Sums of squares for a spin-½ chain with XIZ, ZIX and YY terms

Each site n ∈ ℤ has a spin ½, with Pauli matrices Xₙ, Yₙ, Zₙ, and

H = Σₙ [−XₙZₙ₊₂ − ZₙXₙ₊₂ − 0.5 YₙYₙ₊₁].

Bound the ground-state energy per site, e, by writing H as a constant plus squares.

Bounds are rounded outwards (lower ones down, upper ones up), but values after ≈ are rounded to the nearest. Gaps come from the printed numbers, unless stated otherwise.

Term by term, e ≥ −2.5. Anticommuting terms do better, with a term shared among its translates where that helps: (−0.5X₁Z₃ − 0.5X₃Z₅)² = 0.5 and (−0.5Z₁X₃ − 0.5Y₂Y₃ − 0.5Z₃X₅)² = 0.75, so e ≥ −√0.5 − √0.75 ≥ −1.574.

A square A†A has a nonnegative mean, and a Pauli string's lies in [−1, 1]. Write ≃ for equality once summed over translates.
A = 3 − Y₂Y₃ − 2X₁Z₃ − 2X₃Z₅ has A†A = 18 − 6Y₂Y₃ − 12X₁Z₃ − 12X₃Z₅ ≃ 18 − 6Y₁Y₂ − 24X₁Z₃.
B = 3 − Y₂Y₃ − 2Z₁X₃ − 2Z₃X₅ has B†B = 18 − 6Y₂Y₃ − 12Z₁X₃ − 12Z₃X₅ ≃ 18 − 6Y₁Y₂ − 24Z₁X₃.
The summand of H is then ≃ (1/24) A†A + (1/24) B†B − 3/2, so e ≥ −3/2 ≈ −1.5000.

Matrix-product states of bond dimension χ give e ≤ −1.155 (χ = 2), −1.298 (χ = 4), −1.318 (χ = 8), −1.324 (χ = 16) and −1.326 (χ = 32). From its unrounded means, the best has ⟨A†A⟩ = 2.08 and ⟨B†B⟩ = 2.08. With their weights these contribute 0.087 + 0.087 = 0.174, which up to rounding is its excess over −3/2. The best product state found has −1.000, which puts the correlation energy at about 0.326. Gaps to −1.326 below are fractions of that.

A semidefinite program finds the best squares built from all strings, of limited length, in a window of sites, with leftover terms of H bounded by their size:

most factors | most sites spanned | window | strings | e ≥ | gap | time
1 | 1 | 4 | 13 | −2.5 | 360% | 0.01 s
1 | 1 | 12 | 37 | −2.5 | 360% | 0.01 s
2 | 2 | 4 | 40 | −2.062 | 226% | 0.02 s
2 | 2 | 10 | 112 | −2.00001 | 207% | 0.03 s
2 | 3 | 6 | 100 | −1.480 | 47% | 0.03 s
3 | 3 | 4 | 112 | −2.062 | 226% | 0.02 s
3 | 3 | 6 | 208 | −1.472 | 45% | 0.07 s
2 | 3 | 10 | 184 | −1.440 | 35% | 0.06 s
3 | 3 | 8 | 304 | −1.471 | 44% | 0.2 s
3 | 3 | 12 | 496 | −1.417 | 28% | 1 s
3 | 4 | 6 | 397 | −1.470 | 44% | 0.3 s
4 | 4 | 6 | 640 | −1.470 | 44% | 0.9 s
4 | 4 | 8 | 1024 | −1.470 | 44% | 8 s

So −1.417 ≤ e ≤ −1.326. The lower bound comes from the row (3, 3, 12), by a separate certificate that is not printed. The row (2, 3, 10) falls from −1.440 to −1.452 when the squares may not use Zₙ anywhere, −1.452 without Xₙ, −1.443 without XₙYₙ₊₂, −1.443 without YₙXₙ₊₂, −1.443 without YₙZₙ₊₂ and −1.443 without ZₙYₙ₊₂. Dropping Yₙ or XₙXₙ₊₂ alone widens its unrounded gap by under 2%. Other strings, which it uses no more than these, were not tested.

uncertified mean | best row's optimum | trial state
XₙZₙ₊₂ | 0.643 | 0.607
ZₙXₙ₊₂ | 0.643 | 0.607
YₙYₙ₊₁ | 0.260 | 0.225